Ground-state bootstrap of coupled anharmonic modes

On the whole of ℝ², with ħ = 1, H = ½(p_x² + p_y²) + V and
  V = −0.5x² + x⁴ + 0.5y² + y⁴ + 0.5x²y − 0.5x²y².
Bound the ground energy E₀ on both sides.

Bounds, including derived ones, are rounded outwards (lower ones down, upper ones up). Widths, growth factors and percentages come from the printed numbers, and keep two significant digits.

The ground state is invariant under x → −x. The partial derivatives of V are
  V_x = 4x³ − xy² + xy − x
  V_y = −x²y + 4y³ + 0.5x² + y
Stationarity, ⟨[H, O]⟩ = 0, gives
  O = xp_x: ⟨p_x²⟩ = 4⟨x⁴⟩ − ⟨x²y²⟩ + ⟨x²y⟩ − ⟨x²⟩
  O = yp_y: ⟨p_y²⟩ = −⟨x²y²⟩ + 4⟨y⁴⟩ + 0.5⟨x²y⟩ + ⟨y²⟩
  O = p_y: −⟨x²y⟩ + 4⟨y³⟩ + 0.5⟨x²⟩ + ⟨y⟩ = 0
So E₀ = ⟨ε⟩, with ε = 3x⁴ − 1.5x²y² + 3y⁴ + 1.25x²y − x² + y².

Every state has ⟨O†O⟩ ≥ 0, and the ground state also has ⟨O†[H, O]⟩ ≥ 0, as O cannot lower its energy. For O = ∂_x + W, with a polynomial W, these are ⟨P⟩ ≥ 0 and ⟨N⟩ ≥ 0, where
  P = xV_x + W² − W_x, N = ½V_xx − 2WV_x + 0.5|∇W|², and likewise in the other variables.

From below:
  O = ∂_x + 0.9x: P₁ = 4x⁴ − x²y² + x²y − 0.19x² − 0.9
  O = ∂_y − 0.1 + 1.4y + 0.4x² − 0.2y²: P₂ = 0.16x⁴ − 1.16x²y² + 4.04y⁴ + 1.62x²y − 0.56y³ − 0.08x² + 3y² + 0.12y − 1.39
  ε − 0.5P₁ − 0.5P₂ = 0.92x⁴ − 0.42x²y² + 0.98y⁴ − 0.06x²y + 0.28y³ − 0.865x² − 0.5y² − 0.06y + 1.145
This equals 0.78 + vᵀGv, where the positive pivots of G's Gaussian elimination show that it is a sum of squares:
  v = (y², x², y, 1), G = [0.98, −0.21, 0.14, −0.27; −0.21, 0.92, −0.03, −0.4325; 0.14, −0.03, 0.04, −0.03; −0.27, −0.4325, −0.03, 0.365], pivots ≈ 0.98, 0.88, 0.020, 0.012
Hence E₀ ≥ 0.78.

From above:
  O = ∂_x + 3x: N₃ = −24x⁴ + 6x²y² − 6x²y + 12x² − 0.5y² + 0.5y + 4
  O = ∂_y + 2.7y: N₄ = 5.4x²y² − 21.6y⁴ − 2.7x²y − 0.5x² + 0.6y² + 4.145
  −ε − 0.15N₃ − 0.2N₄ − 0.03V_y = 0.6x⁴ − 0.48x²y² + 1.32y⁴ + 0.22x²y − 0.12y³ − 0.715x² − 1.045y² − 0.105y − 1.429
This equals −2.05 + vᵀGv:
  v = (y², x², y, 1), G = [1.32, −0.24, −0.06, −0.54; −0.24, 0.6, 0.11, −0.3575; −0.06, 0.11, 0.035, −0.0525; −0.54, −0.3575, −0.0525, 0.621], pivots ≈ 1.3, 0.56, 0.015, 0.026
Hence E₀ ≤ 2.05.

Give weight 1 to x and y and weight 2 to each momentum. Both conditions, for all O up to a total weight, and stationarity, for products of two such O, form a semidefinite program in the moments. Its least and greatest ⟨H⟩ bound E₀, and its duals are checked exactly. The width between the bounds is relative to the zero-point energy, E₀ − min V ≈ 1.34.

constraints | free moments | lower | upper | width | seconds
⟨V⟩ with position moments only | 8 | −0.0747 | none | — | 0.02
weight 2, without ⟨O†[H, O]⟩ ≥ 0 | 7 | 0.80 | none | — | 0.02
weight 2 (8 operators) | 10 | 0.80 | 2.00 | 0.90 | 0.03
weight 3 (16 operators) | 20 | 1.2602 | 1.339 | 0.059 | 0.06
weight 4 (30 operators) | 30 | 1.266979 | 1.2689 | 0.0014 | 0.1
weight 5 (50 operators) | 48 | 1.26703205 | 1.2670373 | 3.9×10⁻⁶ | 0.5
weight 6 (80 operators) | 65 | 1.26703228 | 1.26703234 | 4.5×10⁻⁸ | 2

Trial states give E₀ ≤ 1.2707 (Hartree product) and E₀ ≤ 1.26703230 (44 oscillator states a variable). The bootstrap's upper bound passes the first at weight 4.

With constraints left out at weight 4, each bound's distance from the opposite end of the best interval, [1.26703228, 1.26703230], grows by the factor in brackets:

restriction | lower | upper
no product of two momenta | 1.26665 (×7.2) | 1.2691 (×1.1)
⟨O†[H, O]⟩ ≥ 0 only to weight 3, stationarity kept | 1.2602 (×130) | 1.338 (×38)
⟨O†O⟩ only to weight 3 | 1.2609 (×120) | 1.298 (×17)
no O of weight 4 acts on x | 1.2618 (×98) | 1.323 (×30)
no O of weight 4 acts on y | 1.2651 (×36) | 1.296 (×16)

The same constraints bound other means. The further columns are uncertified.

mean of | certified at weight 4 | a loose optimum at weight 2, without ⟨O†[H, O]⟩ ≥ 0 | Hartree product state
y | [−0.05180, −0.05100] | −0.058 | −0.049
x² | [0.3427, 0.3459] | 0.56 | 0.34
y² | [0.26933, 0.27002] | 0.36 | 0.27
x²y² | [0.0967, 0.0982] | 0.20 | 0.092
x⁴ | [0.3082, 0.3096] | 0.31 | 0.30
p_x² | [0.7647, 0.7666] | 0.45 | 0.77

The covariance of x² and y² is in [0.0033, 0.0060], so they are correlated. A Gaussian with variances 0.32 and 0.26, centred at (0, −0.04), gives E₀ ≤ 1.3065, above the best upper bound by 2.9% of the zero-point energy. The harmonic approximation min V + ½Σω, with min V ≈ −0.0746 and ω ≈ 0.871, 1.665, gives 1.1934, which is provably too low.